Building the Kantorovich potential of four electrons on 8 sites of a triangular lattice

A finite lattice model has four electrons, at most one per site. Along two unit vectors at 60°, the sites are A (1,0), B (1,1), C (2,1), D (0,2), E (1,2), F (2,2), G (0,3), H (1,3):

  A
   B C
  D E F
   G H

The screened pair energy 120 exp(−r/5)/r is rounded to w = 98, 49, 40, 27, 22 at squared distances r² = 1, 3, 4, 7, 9. The mean occupations are ρ = A 0.2, B 0.4, C 0.4, D 0.6, E 0.6, F 0.4, G 0.8, H 0.6. A plan is a mixture of configurations (lists of occupied sites) with these means, and V is the least mean repulsion of any plan. No quantum state with these occupations has less.

The pair energies are
   B  C  D  E  F  G  H
A 98 49 49 40 27 27 22
B    98 98 98 49 49 40
C       49 98 98 40 49
D          98 40 98 49
E             98 98 98
F                49 98
G                   98

Given any potential u on the sites, call a configuration's repulsion minus its sum of u its net energy. If c is the lowest of the 70 net energies, averaging gives V ≥ c + Σ u_i ρ_i. Start from the Hartree potential Σ_{j≠i} w_ij ρ_j, rounded: u = A 158, B 259, C 238, D 251, E 322, F 245, G 237, H 246. The lowest is BDFH, with c = 374 − 259 − 251 − 245 − 246 = −627, so V ≥ −627 + 1009.4 = 382.4.

If every lowest configuration has at most k electrons in a set S, but ρ(S) > k, raising u on S by δ gains δ(ρ(S) − k), until a fuller configuration ties. Each step scans many sets for an S with a large gain. It lists the configurations that are lowest, then one that ties with them soonest and its present net energy.
1. S = GH has ρ = 1.4 but gets 1 from BDFH. BCGH has 2 there, at 374 − 259 − 238 − 237 − 246 = −606, so δ = 21. Now u = (158, 259, 238, 251, 322, 245, 258, 267), c = −648, V ≥ 390.8.
2. S = DG has ρ = 1.4 but gets 1 from BCGH, BDFH. CDGH has 2 there, at 383 − 238 − 251 − 258 − 267 = −631, so δ = 17. Now u = (158, 259, 238, 268, 322, 245, 275, 267), c = −665, V ≥ 397.6.
3. S = E has ρ = 0.6 but gets none from BCGH, BDFH, CDGH. AEFG has 1 there, at 339 − 158 − 322 − 245 − 275 = −661, so δ = 4. Now u = (158, 259, 238, 268, 326, 245, 275, 267), c = −665, V ≥ 400.
4. S = DE has ρ = 1.2 but gets at most 1 from AEFG, BCGH, BDFH, CDGH. ADEH has 2 there, at 356 − 158 − 268 − 326 − 267 = −663, so δ = 2. Now u = (158, 259, 238, 270, 328, 245, 275, 267), c = −667, V ≥ 400.4.
5. S = BCE has ρ = 1.4 but gets 1 from ADEH, AEFG, BDFH, CDGH. BEFG has 2 there, at 441 − 259 − 328 − 245 − 275 = −666, so δ = 1. Now u = (158, 260, 239, 270, 329, 245, 275, 267), c = −668, V ≥ 400.8.

The lowest configurations can now be mixed into ρ, and such a plan attains the bound:
probability | configuration | repulsion | sum of u
0.4 | BEFG | 98 + 49 + 49 + 98 + 98 + 49 = 441 | 1109
0.4 | CDGH | 49 + 40 + 49 + 98 + 49 + 98 = 383 | 1051
0.2 | ADEH | 49 + 40 + 22 + 98 + 49 + 98 = 356 | 1024
Hence V = 0.4·441 + 0.4·383 + 0.2·356 = 400.8, which is 103.76 below the mean field, Σ_{i<j} w_ij ρ_i ρ_j = 504.56. Relative to that 103.76, the gap was 18% initially, 9.6% after step 1, 0.77% after step 3 and 0.39% after step 4.

Since c doesn't depend on ρ, the same u is a tangent bound for every other density:
charge moved | tangent bound | exact | an optimal plan
0.2 from G to H | 400.8 − 0.2·8 = 399.2 | 400.8 | 0.2 ADEH + 0.2 BEFG + 0.2 BFGH + 0.2 CDEH + 0.2 CDGH
0.4 from D to A | 400.8 − 0.4·112 = 356 | 356.4 | 0.4 AEFG + 0.4 BCGH + 0.2 ADEH
0.4 from D to B | 400.8 − 0.4·10 = 396.8 | 397.2 | 0.4 BCGH + 0.4 BEFG + 0.2 ADEH
0.4 from G to E | 400.8 + 0.4·54 = 422.4 | 424 | 0.4 BEFG + 0.4 CDEH + 0.2 ADEH